Hydrogen in a spherical cavity with a screening cloud and a Robin wall: local-energy bounds

In atomic units, H = −½∇² − 1/r + 0.3 − 0.004r² acts in the 3D continuum region r < 5, with ∂ψ/∂r = −0.25ψ at r = 5. The terms after the first two are the potential of a uniform cloud of charge −1 that fills the ball. Bound E, the lowest level with ℓ = 1, from both sides. Levels are counted within that sector.

Bounds are rounded outwards (lower ones down, upper ones up). Gaps come from the printed numbers.

Put r = 5x and write the radial function as r f(x). On 0 < x < 1,
  Hf = [−x f″ − 4f′ − (10 − 15x + 5x³)f]/(50x).
The boundary condition is f′(1) = −(9/4)f(1). If f > 0 inside, E lies between the extremes of the local energy e = Hf/f (Barta). For e to stay finite, f needs f′(0) = −(5/2)f(0) (the cusp).

For f = a₀ + a₁x + a₂x² that means 5a₀ + 2a₁ = 0 and 9a₀ + 13a₁ + 17a₂ = 0, so f = 34 − 85x + 47x². It has a zero between 0 and 3/4, since f(3/4) = −53/16, and gives no bound.

Degree 3 allows:
  f = 26 − 65x + 73x² − 30x³,
  f′ = −65 + 146x − 90x²,
  f″ = 146 − 180x,
  50x·Hf = 310x − 1165x² + 1265x³ − 125x⁴ − 365x⁵ + 150x⁶,
  e = (62 − 233x + 253x² − 25x³ − 73x⁴ + 30x⁵)/(260 − 650x + 730x² − 300x³).
Expand both polynomials in x^j(1 − x)^(5 − j):
j | numerator | denominator | ratio
0 | 62 | 260 | 0.238
1 | 77 | 650 | 0.118
2 | −59 | 730 | −0.081
3 | −44 | 590 | −0.075
4 | 14 | 290 | 0.048
5 | 14 | 40 | 0.350
The denominators are positive, so f has no other zero and e is a weighted mean of the ratios. Rows 2 and 5 prove −0.081 ≤ E ≤ 0.350. Subdivision sharpens that to 0.011 ≤ E ≤ 0.350, with e least near x = 0.59.

Degree 7 does better:
  f = 146 − 365x + 501x² − 465x³ + 300x⁴ − 132x⁵ + 35x⁶ − 4x⁷,
  f′ = −365 + 1002x − 1395x² + 1200x³ − 660x⁴ + 210x⁵ − 28x⁶,
  f″ = 1002 − 2790x + 3600x² − 2640x³ + 1050x⁴ − 168x⁵,
  50x·Hf = 830x − 2115x² + 3035x³ − 2870x⁴ + 1425x⁵ + 275x⁶ − 935x⁷ + 600x⁸ − 175x⁹ + 20x¹⁰,
  e = (166 − 423x + 607x² − 574x³ + 285x⁴ + 55x⁵ − 187x⁶ + 120x⁷ − 35x⁸ + 4x⁹)/(1460 − 3650x + 5010x² − 4650x³ + 3000x⁴ − 1320x⁵ + 350x⁶ − 40x⁷).
Expand both polynomials in x^j(1 − x)^(9 − j):
j | numerator | denominator | ratio
0 | 166 | 1460 | 0.11370
1 | 1071 | 9490 | 0.11286
2 | 3199 | 28370 | 0.11276
3 | 5775 | 50860 | 0.11355
4 | 6816 | 59870 | 0.11385
5 | 5421 | 47740 | 0.11355
6 | 2904 | 25660 | 0.11317
7 | 1008 | 8910 | 0.11313
8 | 204 | 1800 | 0.11333
9 | 18 | 160 | 0.11250
Rows 9 and 4 prove 0.11250 ≤ E ≤ 0.11385.

The next level in the sector is Δ ≈ 0.465 higher. Polynomials fitted to flatten e about a numerical solution's energy, checked exactly, give:
degree | lower | upper | gap/Δ | seconds
4 | 0.085 | 0.144 | 0.13 | 0.007
6 | 0.11285 | 0.11355 | 0.0015 | 0.01
8 | 0.1131944 | 0.1132037 | 2.0e-5 | 0.01
10 | 0.11319898 | 0.11319925 | 5.8e-7 | 0.02

At E ≈ 0.1132 the eigenfunction's series begins 1 − 2.5x + 3.43x² − 3.21x³ + 2.11x⁴ − 0.964x⁵, and f/146 begins 1 − 2.5x + 3.43x² − 3.18x³ + 2.05x⁴ − 0.904x⁵. The printed f of degree 7 has ⟨r⟩ ≈ 3.580, against 3.580 for the eigenfunction (both uncertified). Its bounds are 0.0029 Δ apart, while its mean energy is only 1.4e-7 Δ above E (from unrounded values).

Local-energy bounds on the lowest level at four values of ℓ:
ℓ | lower | upper
0 | −0.21675 | −0.21674
1 | 0.11319 | 0.11320
2 | 0.28855 | 0.28856
3 | 0.49516 | 0.49517
So E lies above the lowest level of ℓ = 0, and below every level of ℓ = 2 and 3.